Density-matrix bounds for HPCl⁺ as Cl–P–H bends, (8e, 7o)

The model geometry is Cs, with these bond lengths in Å: P–Cl 1.95; P–H 1.44. Angle: H–P–Cl 97°. From there the angle Cl–P–H is set to θ = 75°, 90°, 105°, 120°, 135°, 150°, 165° and 180°. At each point H is the Coulomb Hamiltonian of 8 electrons in the 7 natural orbitals of a ¹A′ CASSCF/cc-pVDZ solution, with 12 inner orbitals (10 a′, 2 a″) kept full. This finite model is defined by its integrals in double precision, and its lower bounds say nothing about the continuum.

Orbitals at 90° (Cs labels; main atomic weights):
1 (a′): σ(P–Cl, P–H); P 3s 63%, H 1s 15%
2 (a′): σ(P–H); P 3p 43%, H 1s 29%
3 (a′): σ(P–Cl); P 3p 48%, Cl 3p 34%
4 (a″): π(P–Cl); Cl 3p 80%, P 3p 19%
5 (a″): π*(P–Cl); P 3p 76%, Cl 3p 19%
6 (a′): σ*(P–Cl); P 3p 57%, Cl 3p 24%
7 (a′): σ*(P–H); H 1s 46%, P 3p 34%

E(θ) is H's lowest singlet eigenvalue, in millihartree (mEh) from −800.483 hartree. The correlation energy will mean its depth below the restricted Hartree–Fock solution of H that is reached from Φ, the closed-shell determinant of these orbitals with most weight in that state. How do the lower bounds hold up along this path, and do MP2 or coupled cluster fall below them?

Energy bounds are rounded outwards (lower ones down, upper ones up), and MP2, CCSD and CCSD(T) energies towards E. The bounds' gaps, and the percentages that follow, come from the printed numbers.

⟨H⟩ is linear in the one- and two-electron density matrices (the moments), so its minimum under conditions that every state obeys is a lower bound, here certified in interval arithmetic. The minimizing moments are called the optimum. With annihilators a, occupations n = a†a and their total N, ⟨B†B⟩ ≥ 0 for any linear combination B of monomials aa (D), a†a† (Q) or a†a (G). For aaa (T1) or a†aa (T2), the three-electron terms cancel in ⟨B†B + BB†⟩ ≥ 0. The moments are spin-invariant, and obey the sum rules ⟨X(N − 8)⟩ = ⟨XS_z⟩ = 0 for X = 1 or a†a.

Full CI gives the trial state Ψ (¹A′), which is numerically exact, so the gaps below are the lower bounds' own slack.
θ | natural occupations | weight of Φ | correlation energy | E ≤
75° | 1.98 1.97 1.97 1.95 0.06 0.04 0.03 | 0.94 | 66.8 | −47.582
90° | 1.98 1.97 1.97 1.96 0.06 0.04 0.03 | 0.94 | 63.9 | −65.980
105° | 1.98 1.97 1.97 1.95 0.07 0.03 0.03 | 0.94 | 62.6 | −65.480
120° | 1.98 1.97 1.97 1.93 0.08 0.04 0.02 | 0.93 | 63.9 | −51.164
135° | 1.98 1.98 1.97 1.91 0.10 0.04 0.02 | 0.92 | 67.4 | −25.590
150° | 1.98 1.97 1.97 1.88 0.13 0.06 0.02 | 0.90 | 72.8 | 9.398
165° | 1.98 1.97 1.96 1.81 0.19 0.08 0.02 | 0.86 | 79.8 | 51.461
180° | 1.97 1.97 1.96 1.72 0.18 0.18 0.02 | 0.82 | 76.2 | 93.262

Lower bounds, with each gap as a share of the correlation energy:
θ | DQ | DQG | DQG+T1 | DQG+T1+T2
75° | −233.9 (279%) | −56.02 (13%) | −50.80 (4.8%) | −47.837 (0.38%)
90° | −223.7 (247%) | −74.13 (13%) | −69.16 (5.0%) | −66.207 (0.36%)
105° | −208.0 (228%) | −73.46 (13%) | −68.84 (5.4%) | −65.702 (0.35%)
120° | −190.2 (218%) | −58.91 (12%) | −54.69 (5.5%) | −51.393 (0.36%)
135° | −168.6 (212%) | −33.39 (12%) | −29.26 (5.4%) | −25.853 (0.39%)
150° | −140.8 (206%) | 1.07 (11%) | 5.43 (5.5%) | 9.057 (0.47%)
165° | −110.2 (203%) | 41.64 (12%) | 46.83 (5.8%) | 50.954 (0.64%)
180° | −88.0 (238%) | 76.58 (22%) | 85.20 (11%) | 92.293 (1.3%)
mean seconds | 0.05 | 0.09 | 0.2 | 1.4

Next is the DQG optimum, uncertified. An eigenvalue is the least value of a condition's mean square over B with coefficients of norm 1 (– if above −10⁻⁵).
θ | DQG gap | largest difference from Ψ's occupations | T1 eigenvalue | T2 eigenvalue | gap closed by T1
75° | 8.438 | 0.017 | −0.0091 | −0.012 | 62%
90° | 8.15 | 0.019 | −0.0085 | −0.012 | 61%
105° | 7.98 | 0.020 | −0.0091 | −0.011 | 58%
120° | 7.746 | 0.020 | −0.0088 | −0.012 | 54%
135° | 7.80 | 0.020 | −0.0073 | −0.012 | 53%
150° | 8.328 | 0.021 | −0.0072 | −0.013 | 52%
165° | 9.821 | 0.028 | −0.0094 | −0.016 | 53%
180° | 16.682 | 0.12 | −0.017 | −0.026 | 52%

At 90°, Ψ has the leading weights |2222000⟩ 0.940, |2220200⟩ 0.012, |2211110⟩ 0.0085 (digits are occupations of that point's natural orbitals, in order). The DQG optimum violates T1, for example on orbitals 1 [σ(P–Cl, P–H)], 3 [σ(P–Cl)], 5 [π*(P–Cl)] and 6 [σ*(P–Cl)]. Take B₁ = a₆↑a₅↑a₁↑ and B₂ = a₆↑a₅↑a₃↑ (braces are anticommutators).
rounded mean of | Ψ | DQG
{B₁†, B₁} = n₁↑n₅↑n₆↑ + (1−n₁↑)(1−n₅↑)(1−n₆↑) = 1 − n₁↑ − n₅↑ − n₆↑ + n₁↑n₅↑ + n₁↑n₆↑ + n₅↑n₆↑ | 0.0063 | 0.0046
{B₂†, B₂} = n₃↑n₅↑n₆↑ + (1−n₃↑)(1−n₅↑)(1−n₆↑) | 0.0036 | 0.0019
{B₁†, B₂} = [n₅↑n₆↑ − (1−n₅↑)(1−n₆↑)]a†₁↑a₃↑ = −(1 − n₅↑ − n₆↑)a†₁↑a₃↑ | 0.0020 | 0.0053
In the last column the cross term's size exceeds the Cauchy–Schwarz limit √(0.0046×0.0019) = 0.0030. For B = B₁ − B₂, ⟨B†B + BB†⟩ = 0.0046 + 0.0019 − 2×0.0053 = −0.0041, against 0.0059 in Ψ. Alone, this 2×2 block gives E ≥ −74.02, closing 1.3% of the gap.

That optimum also violates T2, for example on orbitals 2 [σ(P–H)], 3 [σ(P–Cl)], 6 [σ*(P–Cl)] and 7 [σ*(P–H)]. Take B₁ = a†₇↓a₆↑a₃↑ and B₂ = a†₇↓a₇↑a₂↑.
rounded mean of | Ψ | DQG
{B₁†, B₁} = n₃↑n₆↑(1−n₇↓) + (1−n₃↑)(1−n₆↑)n₇↓ = n₇↓ + n₃↑n₆↑ − n₃↑n₇↓ − n₆↑n₇↓ | 0.0078 | 0.0051
{B₂†, B₂} = n₂↑n₇↑(1−n₇↓) + (1−n₂↑)(1−n₇↑)n₇↓ | 0.0037 | 0.0024
{B₁†, B₂} = [(1−n₇↓) + n₇↓]a†₃↑a†₆↑a₇↑a₂↑ = a†₃↑a†₆↑a₇↑a₂↑ | −0.0041 | −0.0047
In the last column the cross term's size exceeds the Cauchy–Schwarz limit √(0.0051×0.0024) = 0.0035. For B = B₁ + B₂, ⟨B†B + BB†⟩ = 0.0051 + 0.0024 − 2×0.0047 = −0.0019, against 0.0033 in Ψ. Alone, this 2×2 block gives E ≥ −74.08, closing 0.6% of the gap.

At 180°, where the DQG gap is largest in mEh, Ψ has the leading weights |2222000⟩ 0.817, |2220020⟩ 0.062, |2220200⟩ 0.058. The DQG optimum violates T1, for example on orbitals 3 [σ(P–Cl, P–H)] and 5, 7 [σ*(P–Cl, P–H)]. For B = a₇↑a₅↑a₃↑, {B†, B} = n₃↑n₅↑n₇↑ + (1−n₃↑)(1−n₅↑)(1−n₇↑) = 1 − n₃↑ − n₅↑ − n₇↑ + n₃↑n₅↑ + n₃↑n₇↑ + n₅↑n₇↑ has the mean 0.001 in Ψ, but −0.008 in that optimum. Alone, this inequality gives E ≥ 77.76, closing 7.1% of the gap.

That optimum also violates T2, for example on orbitals 2, 3 [σ(P–Cl, P–H)], 6 [π*(P–Cl)] and 7 [σ*(P–Cl, P–H)]. Take B₁ = a†₆↑a₇↑a₂↑ and B₂ = a†₆↑a₇↑a₃↑.
rounded mean of | Ψ | DQG
{B₁†, B₁} = n₂↑(1−n₆↑)n₇↑ + (1−n₂↑)n₆↑(1−n₇↑) = n₆↑ − n₂↑n₆↑ + n₂↑n₇↑ − n₆↑n₇↑ | 0.014 | 0.015
{B₂†, B₂} = n₃↑(1−n₆↑)n₇↑ + (1−n₃↑)n₆↑(1−n₇↑) | 0.007 | −0.002
{B₁†, B₂} = [(1−n₆↑)n₇↑ − n₆↑(1−n₇↑)]a†₂↑a₃↑ = −(n₆↑ − n₇↑)a†₂↑a₃↑ | −0.002 | −0.009
The last column's −0.002 for B₂ is already impossible, and the cross term makes it worse. For B = B₁ + 2B₂, ⟨B†B + BB†⟩ = 0.015 − 4×0.002 − 4×0.009 = −0.029, against 0.034 in Ψ. Alone, this 2×2 block gives E ≥ 76.80, closing 1.3% of the gap.

MP2, CCSD (iterated from the CISD amplitudes) and CCSD(T) are floating-point values for the same H, on the restricted Hartree–Fock solution that Φ relaxes to.
θ | HOMO–LUMO gap (hartree) | MP2 | CCSD | CCSD(T)
75° | 0.51 | −29.5 | −45.2 | −47.10
90° | 0.49 | −47.9 | −63.8 | −65.50
105° | 0.47 | −46.0 | −63.53 | −65.03
120° | 0.46 | −29.7 | −49.49 | −50.76
135° | 0.43 | −1.5 | −24.00 | −25.19
150° | 0.40 | 37.3 | 11.03 | 9.84
165° | 0.37 | 84.9 | 53.28 | 52.03
180° | 0.33 | 128.1 | 96.8 | 94.96
All the values shown lie above the upper bounds, and so above E.

One point's lower bound and another's upper bound enclose E(180°) − E(90°), which the trial energies put at 159.242.
conditions | at least | at most | width over that
DQG | 76.58 − (−65.980) = 142.56 | 93.262 − (−74.13) = 167.392 | 16%
DQG+T1 | 85.20 − (−65.980) = 151.18 | 93.262 − (−69.16) = 162.422 | 7.1%
DQG+T1+T2 | 92.293 − (−65.980) = 158.273 | 93.262 − (−66.207) = 159.469 | 0.75%
DQG+T1+T2 proves that 90° is the lowest of these points in this orbital space, whereas DQG+T1 cannot rule out 105°.